Completing the square for a three-term power-law potential in five dimensions

(a) A particle in five dimensions has H = −∇² + V with V = 9r² − 1/r + 4/r² (ħ²/2m = 1). E₀ is its lowest energy. Bound E₀ from below by factorizing H, and from above by a trial state.
(b) As in (a), with V = 9r² − 6/r + 4/r².

Bounds are rounded outwards (lower ones down, upper ones up). Gaps, and the percentages by which bounds miss, come from the rounded numbers as printed.

(a) The ground state has no node, so work among radial states. Here ∇²ψ = ψ″ + 4ψ′/r, with weight r⁴.

For real W(r), integrating ‖ψ′ + Wψ‖² by parts gives H = A†A + U, with A = d/dr + W and U = V + div W − W², where div W = W′ + 4W/r (it is enough to treat ψ that vanish near r = 0). As A†A ≥ 0, E₀ ≥ inf U, and a number lies under U if the difference can be written with no negative term.

With W = ar, U = (9 − a²)r² + 5a − 1/r + 4/r², and inf U is largest near a = 2.40. For W = 5r/2,
  div W = 25/2 and W² = 25r²/4
  U = 11r²/4 + 25/2 − 1/r + 4/r²
  r²(U − 91/5) = 11r⁴/4 − 57r²/10 − r + 4 = (11/4)(r² − 9/8)² + (39/80)(r − 40/39)² + 67/9984 ≥ 0
so E₀ ≥ 91/5 = 18.2.

With W = br + a/r, U = (9 − b²)r² + 5b − 2ab − 1/r + (−a² + 3a + 4)/r², and inf U is largest near a = −0.909 and b = 3.00. For W = 3r − 9/(10r),
  div W = 15 − 27/(10r²) and W² = 9r² − 27/5 + 81/(100r²)
  U = 102/5 − 1/r + 49/(100r²)
  r²(U − 4873/245) = 25r²/49 − r + 49/100 = (25/49)(r − 49/50)² ≥ 0
so E₀ ≥ 4873/245 > 19.8897.

Upper bound. The mean energy of any trial state is at least E₀. The state ψ = r e^(−a²r²/2) has ⟨rⁿ⁺²⟩/⟨rⁿ⟩ = (n + 7)/(2a²) and ⟨r⟩ = 16/(5√π·a), and kinetic energy 19a²/10. So ⟨H⟩ = 19a²/10 + 63/(2a²) − 16a/(15√π) + 8a²/5, which has a minimum near a = 1.75, and a = 7/4 gives E₀ ≤ 931/160 + 72/7 − 28/(15√π) + 49/10 < 19.9514.

So 19.8897 ≤ E₀ ≤ 19.9514, a gap of 0.67% of the zero-point energy (9.19). Numerically (uncertified) E₀ ≈ 19.94992. On the same scale the lower bounds 18.2000 and 19.8897 miss it by 19% and 0.66%, and the upper by 0.016%. In the numerical state, and for the last W, ⟨A†A⟩ makes up 1% of E₀ − 4873/245 and ⟨U − 4873/245⟩ the other 99%.

(b) With W = ar, U = (9 − a²)r² + 5a − 6/r + 4/r², and inf U is largest near a = 2.76. For W = 8r/3,
  div W = 40/3 and W² = 64r²/9
  U = 17r²/9 + 40/3 − 6/r + 4/r²
  r²(U − 13) = 17r⁴/9 + r²/3 − 6r + 4 = r(r − 1)²(17r/9 + 34/9) + 6(r − 22/27)² + 4/243 ≥ 0
so E₀ ≥ 13.

With W = br + a/r, U = (9 − b²)r² + 5b − 2ab − 6/r + (−a² + 3a + 4)/r², and inf U is largest near a = −0.457 and b = 3.00. For W = 3r − 1/(2r),
  div W = 15 − 3/(2r²) and W² = 9r² − 3 + 1/(4r²)
  U = 18 − 6/r + 9/(4r²)
  r²(U − 14) = 4r² − 6r + 9/4 = 4(r − 3/4)² ≥ 0
so E₀ ≥ 14.

Upper bound. The state ψ = r e^(−a²r²/2) has ⟨rⁿ⁺²⟩/⟨rⁿ⟩ = (n + 7)/(2a²) and ⟨r⟩ = 16/(5√π·a), and kinetic energy 19a²/10. So ⟨H⟩ = 19a²/10 + 63/(2a²) − 32a/(5√π) + 8a²/5, which has a minimum near a = 1.88, and a = 11/6 gives E₀ ≤ 2299/360 + 1134/121 − 176/(15√π) + 242/45 < 14.52.

So 14.00 ≤ E₀ ≤ 14.52, a gap of 5.0% of the zero-point energy (10.5). Numerically (uncertified) E₀ ≈ 14.448. On the same scale the lower bounds 13.00 and 14.00 miss it by 14% and 4.3%, and the upper by 0.69%. In the numerical state, and for the last W, ⟨A†A⟩ makes up 4% of E₀ − 14 and ⟨U − 14⟩ the other 96%.